Bounds on the lowest ²Σ⁺ and ⁴Σ⁺ levels of BLiH⁶⁺ (line, R = 0.8 bohr)

Three electrons move in the continuum around fixed nuclei: B, H and Li lie on a line in that order, with spacing R, where R = 0.8. In atomic units Ĥ = h₁ + h₂ + h₃ + 1/r₁₂ + 1/r₁₃ + 1/r₂₃, with h = −∇²/2 − 5/r_B − 1/r_H − 3/r_Li. Energies omit the nuclear repulsion, 3/0.8 + 5/0.8 + 15/1.6 = 19.375. The point group is C∞v, of whose rotations about the z axis only multiples of 45° are used to sort the states. In each of the sectors ²Σ⁺ (totally symmetric) and ⁴Σ⁺, the levels are E₀ ≤ E₁ ≤ …, with each multiplet counted once. Enclose E₀.

Bounds are rounded outwards (lower ones and ρ down, upper ones up). Percentage gaps come from the printed numbers.

The simplest bound unites the centres. With the hydrogen-like g_A = −∇²/2 − 9/r_A, h = (5/9)g_B + (1/9)g_H + (1/3)g_Li, so dropping the repulsion and filling each g's shells gives at least −91.125 for doublets (1s² 2s) and −60.75 for quartets (1s 2s 2p). The states of h below −1.82 are counted by the eigenvalues above 1 of its Birman–Schwinger kernel. Expanding that in 1950 Sturmians, with a bound on the rest, shows that eigenvalue number 32 is at most 0.979, so there are only 31: 11×σ + 6×π + 3×δ + φ. Gaussian orbitals |i⟩ approximate those, and 3×σ + 2×π more allow for correlation. Bounds on their residuals prove h ≥ Σ eᵢ|i⟩⟨i| − 1.82(1 − P), where P projects on all 38. These are the main ones used below, with their radius about the centre of charge, their mean inverse distance from each kind of centre (which shows where they sit) and their e:

orbital | √⟨r²⟩ | ⟨1/r_B⟩ | ⟨1/r_H⟩ | ⟨1/r_Li⟩ | e
1σ | 0.695 | 4.98 | 1.29 | 0.63 | −15.660
2σ | 0.946 | 0.83 | 1.64 | 2.63 | −9.234
3σ | 0.914 | 1.34 | 1.76 | 1.62 | −6.695
1π | 1.05 | 1.28 | 1.10 | 0.71 | −5.994
4σ | 1.4 | 1.34 | 0.77 | 0.50 | −5.240
5σ | 1.8 | 0.65 | 0.86 | 0.84 | −4.004
1δ | 1.6 | 0.70 | 0.72 | 0.59 | −3.507
6σ | 1.6 | 0.85 | 0.83 | 0.92 | −3.138
1φ | 2.4 | 0.47 | 0.48 | 0.43 | −2.250

Without repulsion a configuration has its bare energy, the sum of its e. Bazley's projection restores part of the repulsion: by Cauchy–Schwarz, 1/r₁₂ is at least the operator that is (Q r₁₂ Q)⁻¹ on a set Q of orbital pairs and 0 elsewhere. One use of it is to split Ĥ into pairs, as half the sum of hᵢ + hⱼ + 2/rᵢⱼ. Each term is then above −23.432 (³Σ⁺) as a triplet and −26.166 (¹Σ⁺) as a singlet. That gives (3/4)(−23.432 − 26.166) ≥ −37.199 for doublets, which have on average 3/2 pairs of each kind, and (3/2)(−23.432) ≥ −35.148 for quartets, whose three pairs are all triplets. With the three projected repulsions kept together, a state with an electron outside P is only known to lie above the other two electrons' bound plus that electron's −1.82. That is a ceiling on the bounds, at −28.655 − 1.82 = −30.475 for doublets and −24.146 − 1.82 = −25.966 for quartets. With all pairs in Q, the sectors with the lowest bounds are:

sector | lowest configuration | bare | configurations | E₀ ≥
²Σ⁺ | (1σ)² 2σ | −15.660 − 15.660 − 9.234 = −40.554 | 2189 | −36.409
²Π | (1σ)² 1π | −15.660 − 15.660 − 5.994 = −37.314 | 3086 | −32.621
²Δ | (1σ)² 1δ | −15.660 − 15.660 − 3.507 = −34.827 | 2243 | −30.930
²Φ | (1σ)² 1φ | −15.660 − 15.660 − 2.250 = −33.570 | 1483 | ceiling
⁴Σ⁺ | 1σ 2σ 3σ | −15.660 − 9.234 − 6.695 = −31.589 | 906 | −28.906
⁴Π | 1σ 2σ 1π | −15.660 − 9.234 − 5.994 = −30.888 | 1444 | −28.352
⁴Δ | 1σ 2σ 1δ | −15.660 − 9.234 − 3.507 = −28.401 | 1030 | −26.463
⁴Σ⁻ | 1σ (1π)² | −15.660 − 5.994 − 5.994 = −27.648 | 710 | ceiling
⁴Φ | 1σ 2σ 1φ | −15.660 − 9.234 − 2.250 = −27.144 | 674 | ceiling

The next bare energies in ²Σ⁺ are (1σ)² 3σ at −38.015, (1σ)² 4σ at −36.560 and (1σ)² 5σ at −35.324. The next bare energies in ⁴Σ⁺ are 1σ 2σ 4σ at −30.134, 1σ 2σ 5σ at −28.898 and 1σ 2σ 6σ at −28.032. With Q limited to pairs of the lowest orbitals (160 s in all), the ceiling and the first two levels' bounds are:

orbitals | ²Σ⁺ ceiling | E₀ ≥ | E₁ ≥ | ⁴Σ⁺ ceiling | E₀ ≥ | E₁ ≥
2 | −30.859 | −36.873 | −35.735 | −26.019 | −30.895 | −29.440
3 | −30.822 | −36.786 | −34.243 | −25.985 | −29.406 | −29.115
5 | −30.817 | −36.781 | −34.238 | −25.985 | −29.406 | −29.115
8 | −30.769 | −36.730 | −33.699 | −25.982 | −29.101 | −28.167
13 | −30.763 | −36.716 | −33.691 | −25.977 | −29.081 | −27.973
18 | −30.740 | −36.689 | −33.604 | −25.975 | −29.016 | −27.941
31 | −30.731 | −36.676 | −33.576 | −25.973 | −28.992 | −27.934
34 | −30.615 | −36.559 | −33.449 | −25.969 | −28.975 | −27.893
38 | −30.475 | −36.409 | −33.226 | −25.966 | −28.906 | −27.874

For a normalized ψ of K symmetrized correlated Gaussians, λ = ⟨Ĥ⟩ is an upper bound and r = (Ĥ − λ)ψ is the residual. If λ < ρ ≤ E₁, then (Ĥ − E₀)(Ĥ − ρ) ≥ 0, which gives Temple's E₀ ≥ λ − ‖r‖²/(ρ − λ). Even with half its kinetic energy, h is certified to stay above −32. So with T the electrons' kinetic energy and any s > 0, Ĥ + c ≥ (T + s)/2 for c = 96 + s/2. Dividing the product by Ĥ + c discounts the residual's short wavelengths, and gives the weighted bound E₀ ≥ λ − μ(ρ + c)/(ρ − λ) for a certified μ ≥ 2⟨r|(T + s)⁻¹|r⟩. Both norms are rounded up far enough to cover the rounding of λ.

²Σ⁺ has ρ = −33.23, s = 20 and c = 106:

K | λ | ‖r‖² | μ | Temple's bound | weighted bound | seconds
4 | −35.659 | 230 | 0.659 | −130.4 | −55.402 | 0.1
8 | −35.941 | 170 | 0.238 | −98.7 | −42.330 | 0.2
16 | −36.046 | 118 | 0.101 | −78.0 | −38.657 | 0.7
32 | −36.084 | 63.4 | 0.0262 | −58.3 | −36.753 | 2.1
64 | −36.094 | 30.8 | 0.00630 | −46.9 | −36.255 | 6.1
128 | −36.0971 | 16.6 | 0.00121 | −41.89 | −36.1279 | 23
256 | −36.09754 | 7.94 | 0.000219 | −38.87 | −36.10310 | 110

In the last row ρ − λ = 2.86754, so the weighted bound subtracts 0.000219·72.77/2.86754 ≤ 0.00556.

⁴Σ⁺ has ρ = −27.874, s = 20 and c = 106:

K | λ | ‖r‖² | μ | Temple's bound | weighted bound | seconds
4 | −28.214 | 167 | 0.628 | −519.4 | −172.518 | 0.1
8 | −28.506 | 116 | 0.313 | −212.1 | −67.199 | 0.3
16 | −28.709 | 105 | 0.186 | −154.5 | −46.112 | 0.7
32 | −28.793 | 55.9 | 0.0641 | −89.7 | −34.243 | 2.7
64 | −28.822 | 36.5 | 0.0189 | −67.4 | −30.380 | 7.3
128 | −28.830 | 19.2 | 0.00429 | −49.0 | −29.181 | 26
256 | −28.8322 | 8.66 | 0.000940 | −37.87 | −28.9089 | 86

In the last row ρ − λ = 0.9582, so the weighted bound subtracts 0.000940·78.126/0.9582 ≤ 0.0767.

Here are the lower bounds together. In brackets is each one's gap to the best upper bound, relative to the ionization energy (the ion's ground energy, from a separate trial function, less this level's upper bound: −28.365 + 36.097 = 7.732 for ²Σ⁺) and the mean electron repulsion (2.679 for ⁴Σ⁺).

method | ²Σ⁺ | ⁴Σ⁺
united centres | −91.125 (712%) | −60.75 (1191%)
bare | −40.554 (58%) | −31.589 (103%)
pairs | −37.199 (14%) | −35.148 (236%)
Bazley, 38 orbitals | −36.409 (4.0%) | −28.906 (2.8%)
Temple | −38.87 (36%) | −37.87 (337%)
weighted | −36.10310 (0.072%) | −28.9089 (2.9%)
E₀ ∈ | [−36.10310, −36.09754] | [−28.906, −28.8322]

⁴Σ⁺ − ²Σ⁺ is in [7.19154, 7.27090], and the first row whose bound on ⁴Σ⁺ proves that order is "bare". Adding 19.375 for the centres puts ²Σ⁺ above −16.729, at least 9.743 above separated ground-state B³⁺ + Li²⁺ + H⁺ (at most −(5 − 5/16)² − 9/2 ≤ −26.472, by a screened 1s² trial function). Adding 19.375 for the centres puts ⁴Σ⁺ above −9.531, at least 7.969 above separated ground-state B⁴⁺ + Li²⁺ + H (−25/2 − 9/2 − 1/2 = −17.5). The lowest doublet is ²Σ⁺, as the same methods give ²Π ≥ −32.621, ²Δ ≥ −30.930 and at least −30.475 in every other sector. The lowest quartet is ⁴Σ⁺, as the same methods give ⁴Π ≥ −28.352, ⁴Δ ≥ −26.463 and at least −25.966 in every other sector. The last trial functions have these means, which are not bounds (Σ runs over the electrons or their pairs, and equivalent centres are averaged):

state | kinetic energy | r₁₂ | Σ1/rᵢⱼ | Σ1/r_B | Σ1/r_H | Σ1/r_Li
²Σ⁺ | 26.505 | 1.19 | 4.222 | 10.056 | 4.042 | 4.167
⁴Σ⁺ | 22.463 | 1.33 | 2.679 | 7.002 | 4.499 | 4.822